Closed-walk bounds for the Γ-matrix Kitaev model on the pendant-spin trellis lattice, K = (1, 1, 1, 1)

Eight-level systems, each with seven anticommuting Hermitian matrices Γ that square to 1, sit on the infinite trellis lattice with one extra site hanging from every site. Its 2D cell has four sites (A1, A2, B1, B2), and A1(1,0) is A1 shifted by (1,0) cells. Each cell's seven bonds form four symmetry classes:
class 1, K₁ = 1: A1–A1(1,0), A2–A2(1,0) (making chains)
class 2, K₂ = 1: A1–A2, A1–A2(1,0) (making chains)
class 3, K₃ = 1: A1–A2(0,1) (making dimers)
class 4, K₄ = 1: A1–B2, A2–B1 (to the pendant sites, making dimers)
A site uses a different Γ for each of its bonds in H = Σ K ΓᵢΓⱼ. Bound the ground-state energy per site, e, without assuming a flux sector.

Bounds are rounded outwards (lower ones down, upper ones up). Gaps come from the printed bounds.

Kitaev's mapping turns H into free Majorana fermions with conserved bond signs uᵢⱼ = −uⱼᵢ = ±1. For the best signs, e = −⟨|ε|⟩/2, averaged over the eigenvalues ε of Mᵢⱼ = iKuᵢⱼ. Row sums show |ε| ≤ 6. The moments μₙ = ⟨εⁿ⟩ count closed walks, and odd loops cancel against their reverses. Let w₁, w₂, w₃, w₄, w₅, w₆ be the mean product of iu around these loops, from −1 (π flux) to 1:
w₁: A1–A2–A2(1,0)–A1(1,0), two squares a cell
w₂: A1–A1(1,0)–A2(1,1)–A2(0,1), one square a cell
w₃: A1–A2–A2(1,0)–A1(1,0)–A2(1,1)–A2(0,1), four hexagons a cell
w₄: A1–A2–A2(1,0)–A2(2,0)–A1(2,0)–A1(1,0), two hexagons a cell
w₅: A1–A1(1,0)–A1(2,0)–A2(2,1)–A2(1,1)–A2(0,1), one hexagon a cell
w₆: A1–A2(1,0)–A1(1,0)–A2(1,1)–A1(0,1)–A2(0,1), one hexagon a cell
With ΣK² = 6 at A1 and 1 at B1,
  μ₂ = 7/2
  μ₄ = 67/2 + 4w₁ + 2w₂
  μ₆ = 398 + 114w₁ + 60w₂ + 12w₃ + 6w₄ + 3w₅ + 3w₆
  μ₈ = 10359/2 + 2384w₁ + 1312w₂ + 480w₃ + 232w₄ + 124w₅ + 112w₆ + 280v
where −1 ≤ v ≤ 1 averages the 58 further loops a cell that 8 steps can trace.

Cauchy–Schwarz gives e ≥ −√μ₂/2 ≥ −0.9355. An even polynomial that touches t = |ε| from above at 1 and 7/2 uses more:
  4655 + 6015t² − 480t⁴ + 16t⁶ − 10206t = (t − 1)²(2t − 7)²(95 + 36t + 4t²) ≥ 0.
Averaging gives 10206⟨|ε|⟩ ≤ 31991/2 − 96w₁ + 192w₃ + 96w₄ + 48w₅ + 48w₆, which is at most 32951/2, at w₁ = −1, w₃ = 1, w₄ = 1, w₅ = 1 and w₆ = 1. So e ≥ −32951/40824 > −0.8072.

For a trial sector, take u = 1 along each bond as listed, but −1 on A1–A1(1,0), repeated in every cell. Then w₁ = −1, w₂ = −1, w₃ = 1, w₄ = 1, w₅ = 1 and w₆ = 1, and this sector has μ₄ = 55/2 and μ₆ = 248. Hölder's inequality gives e ≤ −√(μ₂³/μ₄)/2 ≤ −0.6243, and polynomials under |ε| of degree 8 and 60 give −0.6708 and −0.7403. An uncertified band sum is −0.7406.

Any even polynomial above |ε| on [0, 6] bounds e from below once every loop is given its worst flux. A linear program picks one of each degree, and Sturm's theorem checks it. The last two columns describe the uncertified optimum, and like the gap they use the loop relations.
degree | loop types | e ≥ | with loop relations | relative gap to −0.7403 | touches at t | w₁, w₂, w₃, w₄
2 | 0 | −0.9355 | −0.9355 | 26% | 1.9 | –
4 | 2 | −0.9008 | −0.9008 | 22% | 1.7, 6.0 | −1, −1
6 | 6 | −0.8053 | −0.8029 | 8.5% | 1.1, 3.4 | −0.46, −0.46, 1, 1
8 | 27 | −0.7999 | −0.7903 | 6.8% | 1.0, 3.2, 6.0 | −0.55, −0.55, 1, 1
10 | 150 | −0.7901 | −0.7666 | 3.6% | 0.7, 2.8, 3.9 | −0.66, −0.66, 0.74, 0.74
Loops of types 1 and 2 merge into one of type 3, whose sign is their product. That relation requires −w₁ + w₂ + w₃ ≤ 1. Without the relations, the optimum at degree 6 has w₁ = −1, w₂ = 0.78 and w₃ = 1, which makes the left side 2.78.

The best lower bound is the table's entry for degree 10 with loop relations, from a separate polynomial that isn't printed. So −0.7666 ≤ e ≤ −0.7403. The 0.0263 between the bounds is too wide for this energy argument to fix the sign of w₁, w₂ or w₃. Only w₁, w₂ and w₃ were tested in this way.